Casimir bounds for Cu₆Cr₆ as a polyhedron of 5 triangles, 3 quadrilaterals and 3 pentagons

Sites 1, 2, 3, 6, 7, 8 are Cu²⁺ (s = 1/2); sites 4, 5, 9, 10, 11, 12 are Cr³⁺ (s = 3/2). H = Σ J Sᵢ·Sⱼ over 21 bonds (model values, cm⁻¹):
J = 20 on 1–10, 2–11, 3–4, 4–9, 5–6, 5–11, 7–12, 8–9, 10–12
J = 16 on 4–5, 4–10, 4–11, 9–10, 10–11, 11–12
J = 10 on 1–2, 1–3, 2–3, 6–7, 6–8, 7–8
Bound E₀, the lowest of its 262,144 energies, by splitting H into solvable pieces.

Bounds are rounded outwards (lower ones down, upper ones up). Gaps, the slack and its shares come from the printed numbers.

If H is a sum of pieces, E₀ is at least the sum of their lowest eigenvalues. S(A) sums the spins on the sites A, so S(A)² = Σ s(s+1) + 2Σ Sᵢ·Sⱼ. Two such spins of sizes a and b, coupled to c (written a ⊗ b → c), have S(A)·S(B) = [c(c+1) − a(a+1) − b(b+1)]/2. Images are under the 3 symmetries generated by (1 3 2)(4 11 10)(5 12 9)(6 7 8).

Minimizing each bond, E₀ ≥ −6×10×(1/2)×(1/2 + 1) − 6×20×(1/2)×(3/2 + 1) − 6×16×(3/2)×(3/2 + 1) − 3×20×(3/2)×(3/2 + 1) = −780. That would need S₄·S(3,5,9,10,11) = −1.25 − 4×3.75 = −16.25, below its minimum −11.25.

A star is a site with some of its neighbours. A linear program shares the couplings among stars:
  6 S₄·S(3,5,9,10,11) ≥ −6×(3/2)×(13/2 + 1) = −67.5; likewise S₁₀·S(1,4,9,11,12) and S₁₁·S(2,4,5,10,12)
  4 S₄·S(3,9,10) ≥ −4×(3/2)×(7/2 + 1) = −27; likewise S₁₀·S(1,11,12) and S₁₁·S(2,4,5)
  10 S₅·S(4,6,11) ≥ −10×(3/2)×(7/2 + 1) = −67.5; likewise S₉·S(4,8,10) and S₁₂·S(7,10,11)
  10 S₁·S(3,10) ≥ −10×(1/2)×(2 + 1) = −15; likewise S₂·S(1,11) and S₃·S(2,4)
  10 S₆·S(5,8) ≥ −10×(1/2)×(2 + 1) = −15; likewise S₇·S(6,12) and S₈·S(7,9)
Pairs in several pieces get their full J: 10 + 6 + 4 = 20 on 1–10, 4–9; 10 + 6 = 16 on 4–5; 2×6 + 4 = 16 on 4–10; 2×10 = 20 on 5–6 (and pairs equivalent by symmetry). So E₀ ≥ −3×67.5 − 3×27 − 3×67.5 − 3×15 − 3×15 = −576. No weights do better: ⟨Sᵢ·Sⱼ⟩ = −0.25 on 1–2, 1–3, 2–3, 6–7, 6–8, 7–8; −1.25 on 1–10, 2–11, 3–4, 5–6, 7–12, 8–9; −2.25 on 4–5, 4–10, 4–11, 9–10, 10–11, 11–12; −3.25 on 4–9, 5–11, 10–12 obeys all such inequalities at this energy. But it makes S(4,5,11)² = 11.25 + 2×(−2×2.25 − 3.25) = −4.25, below its minimum 0.75.

Adding triangles:
  10 S₁·S(2,10) ≥ −10×(1/2)×(2 + 1) = −15; likewise S₂·S(3,11) and S₃·S(1,4)
  4 S₄·S(3,9) ≥ −4×(3/2)×(2 + 1) = −18; likewise S₁₀·S(1,12) and S₁₁·S(2,5)
  8 S(4,5,11)² ≥ 8×(1/2)×(3/2) = 6; likewise S(4,9,10)² and S(10,11,12)²
  10 S₆·S(5,7) ≥ −10×(1/2)×(2 + 1) = −15; likewise S₇·S(8,12) and S₈·S(6,9)
  6 S₁·S₁₀ ≥ −6×(1/2)×(3/2 + 1) = −7.5; likewise S₂·S₁₁ and S₃·S₄
  10 S₅·S₆ ≥ −10×(1/2)×(3/2 + 1) = −12.5; likewise S₇·S₁₂ and S₈·S₉
Pairs in several pieces get their full J: 10 + 6 + 4 = 20 on 1–10; 16 + 4 = 20 on 4–9; 2×10 = 20 on 5–6 (and pairs equivalent by symmetry). Subtract the squares' s(s+1) terms, 72×3.75 = 270. So E₀ ≥ −3×15 − 3×18 + 3×6 − 3×15 − 3×7.5 − 3×12.5 − 270 = −456. Bicliques such as S(1,4)·S(3,10) gain nothing.

Any state's mean energy bounds E₀ from above. A collinear state with 2, 4, 5, 7, 8, 10 down frustrates 1–3, 4–5, 4–10, 7–8, 11–12 and gives −3×45 − 3×36 − 6×15 − 4×2.5 + 2×2.5 + 3×36 = −230. In a coupled state Sᵢ acts as gᵢS(A) (projection theorem), with g = 1 at first. Joining A to B adds the energy K times the product S(A)·S(B), where K = Σ J gᵢgⱼ over the bonds between them:
  Align S(1,12) to 2: g = 1/4 for s = 1/2 and 3/4 for s = 3/2.
  Align S(2,5) to 2: g = 1/4 for s = 1/2 and 3/4 for s = 3/2.
  Align S(3,9) to 2: g = 1/4 for s = 1/2 and 3/4 for s = 3/2.
  Align S(4,8) to 2: g = 1/4 for s = 1/2 and 3/4 for s = 3/2.
  Align S(6,11) to 2: g = 1/4 for s = 1/2 and 3/4 for s = 3/2.
  Align S(7,10) to 2: g = 1/4 for s = 1/2 and 3/4 for s = 3/2.
  S(1,12) with S(7,10), 2 ⊗ 2 → 0: product (0 − 6 − 6)/2 = −6, K = 2×20×(1/4)×(3/4) + 20×(3/4)×(3/4) = 18.75, energy −112.5.
  S(2,5) with S(6,11), 2 ⊗ 2 → 0: product (0 − 6 − 6)/2 = −6, K = 2×20×(1/4)×(3/4) + 20×(3/4)×(3/4) = 18.75, energy −112.5.
  S(3,9) with S(4,8), 2 ⊗ 2 → 0: product (0 − 6 − 6)/2 = −6, K = 2×20×(1/4)×(3/4) + 20×(3/4)×(3/4) = 18.75, energy −112.5.
So E₀ ≤ −3×112.5 = −337.5, with S = 0.

method | certified E₀ | relative gap to −369.95
21 bonds | ≥ −780.00 | 111%
+ 114 stars | ≥ −576.00 | 56%
+ 6 triangles | ≥ −456.00 | 23%
+ 6 bicliques | ≥ −456.00 | 23%
+ mixtures of S(A)², S(B)², S(A)·S(B) on pairs, ≤ 6 connected sites, stars or bicliques (0.4 s) | ≥ −410.11 | 11%
SDP, ⟨O†O⟩ ≥ 0 for O linear in the spins (22 moments, <0.1 s) | ≥ −519.97 | 41%
SDP, O quadratic (632 moments, 0.9 s) | ≥ −380.55 | 2.9%
collinear | ≤ −230.00 | 38%
coupled | ≤ −337.50 | 8.8%
matrix-product state (80 multiplets kept, S = 0, 1 s) | ≤ −369.95 | 0

Uncertified ⟨Sᵢ·Sⱼ⟩, averaged over images, in the matrix-product state (coupled state in brackets): −0.16 (0.00) on 1–2, −1.07 (−1.13) on 1–10, −1.11 (0.00) on 4–5, −2.07 (−3.38) on 4–9, −1.03 (0.00) on 4–10, −1.19 (−1.13) on 5–6, −0.08 (0.00) on 6–7. The last split's slack, −369.95 + 456 = 86.05, divides among its pieces by how far their means in that state (from unrounded correlations) exceed their minima:
piece | mean | minimum | share with images
8 S(4,5,11)² | 22.5 | 6 | 58%
4 S₄·S(3,9) | −12.6 | −18 | 19%
10 S₁·S(2,10) | −12.3 | −15 | 9%
10 S₆·S(5,7) | −12.7 | −15 | 8%
6 S₁·S₁₀ | −6.4 | −7.5 | 4%
10 S₅·S₆ | −11.90 | −12.5 | 2%